Proving the ground-state spin of a seven-site cluster with 11 bonds as a site energy varies

The seven sites have one orbital each, and the 11 bonds are 1–2–3–4–5–6, 1–4, 1–6, 2–4, 2–5, 2–6 and 2–7. The Hamiltonian is H = −t Σ hᵢⱼ + U Σ nᵢ↑nᵢ↓ + V Σ (nᵢ − 1)(nⱼ − 1), where hᵢⱼ = Σσ (c†ᵢσ cⱼσ + h.c.) hops along a bond. Here t = 1, U = 8 and V = 2 on the bonds, so energies are in units of t.

Let H(λ) be this Hamiltonian with the energy of sites 1 and 5 lowered by λ. E(S) is the finite model's lowest energy with six electrons and total spin S. Which spin is lowest at each point of 1.5 ≤ λ ≤ 6?

Lower bounds are rounded down, intervals where the spin is proved are rounded inwards, and those that contain a crossing outwards. Percentages come from the printed intervals.

Values on a grid prove nothing in between, but each E is a minimum of functions linear in λ, and so is concave. It therefore lies above the chord through any two lower bounds, between their points, and below the straight line ⟨H(λ)⟩ of any one trial state, whose slope is that state's occupation of the shifted sites, with a minus sign. The lower bounds below come from verified Cholesky factorizations (the numbers of multiplets are 490 for S = 0 and 588 for S = 1; 1.9 s in all), and the lines from the lowest state at each point, rounded upwards.

λ | E(0) ≥ | line above E(0) | E(1) ≥ | line above E(1) | other spins ≥
1.5 | −8.2958 | −5.3315 − 1.9761λ | −8.3226 | −5.371 − 1.9676λ | −7.7820
2.5 | −10.3183 | −5.1463 − 2.0687λ | −10.3343 | −5.1959 − 2.0553λ | −9.7525
3 | −11.3648 | −5.0123 − 2.1174λ | −11.3731 | −5.0722 − 2.1002λ | −10.7729
3.4 | −12.2201 | −4.8763 − 2.1599λ | −12.2209 | −4.9477 − 2.1391λ | −11.6058
3.5 | −12.4366 | −4.8374 − 2.1711λ | −12.4382 | −2.7977 − 2.7543λ | −11.8164
3.8 | −13.2787 | −2.2317 − 2.907λ | −13.2816 | −2.385 − 2.8675λ | −12.4541
4 | −13.8683 | −1.9176 − 2.9876λ | −13.8623 | −2.106 − 2.939λ | −12.8844
4.5 | −15.4079 | −1.164 − 3.1653λ | −15.3734 | −1.4197 − 3.1007λ | −13.9793
5 | −17.0282 | −0.4742 − 3.3107λ | −16.9589 | −0.7718 − 3.2374λ | −15.1046
6 | −20.4530 | 0.6878 − 3.5234λ | −20.3073 | 0.3732 − 3.4467λ | −17.4630

The lines above E(0) from λ = 5 and 6 meet at λ ≈ 5.4631, at a height of −18.5609. The nearest rival chord, under E(1), is at −18.5095 there and clears both ends too, so S = 0 on that whole interval. Between λ = 1.5 and 2.5, the chord under E(0) minus the line −5.371 − 1.9676λ above E(1) goes from 0.0266 to −0.0283, which gives S = 1 from 1.5 up to 1.98. Between λ = 4.5 and 4, the chord under E(1) minus the line −1.164 − 3.1653λ above E(0) goes from 0.03445 to −0.0371, which gives S = 0 from 4.5 down to 4.26. The points were chosen one at a time, each near the middle of a long stretch that was still open. Using every interval's chords and the lines from its two ends, they decide this much:

point added | proved | share of the range left open
1.5 and 6 | S = 1 on (1.5, 1.53); S = 0 on (5.84, 6) | 96%
4 | S = 1 on (1.5, 1.6); S = 0 on (4, 4.02) and (5.52, 6) | 87%
3 | S = 1 on (1.5, 1.83) and (2.86, 3.01); S = 0 on (3.99, 4.02) and (5.52, 6) | 78%
5 | S = 1 on (1.5, 1.83) and (2.86, 3.01); S = 0 on (3.99, 4.05) and (4.68, 6) | 59%
2.5 | S = 1 on (1.5, 1.98) and (2.02, 3.01); S = 0 on (3.99, 4.05) and (4.68, 6) | 37%
3.5 | S = 1 on (1.5, 1.98), (2.02, 3.18) and (3.5, 3.51); S = 0 on (3.96, 4.05) and (4.68, 6) | 32%
4.5 | S = 1 on (1.5, 1.98), (2.02, 3.18) and (3.5, 3.51); S = 0 on (3.96, 4.16) and (4.26, 6) | 20%
3.8 | S = 1 on (1.5, 1.98), (2.02, 3.18), (3.5, 3.52) and (3.76, 3.83); S = 0 on (3.94, 4.16) and (4.26, 6) | 18%
3.4 | S = 1 on (1.5, 1.98), (2.02, 3.42), (3.5, 3.52) and (3.76, 3.83); S = 0 on (3.94, 4.16) and (4.26, 6) | 13%

The triplet and the singlet cross somewhere in 3.83 ≤ λ ≤ 3.94. At λ = 3.8 their lines' slopes are −2.8675 and −2.907, so raising λ favours the singlet.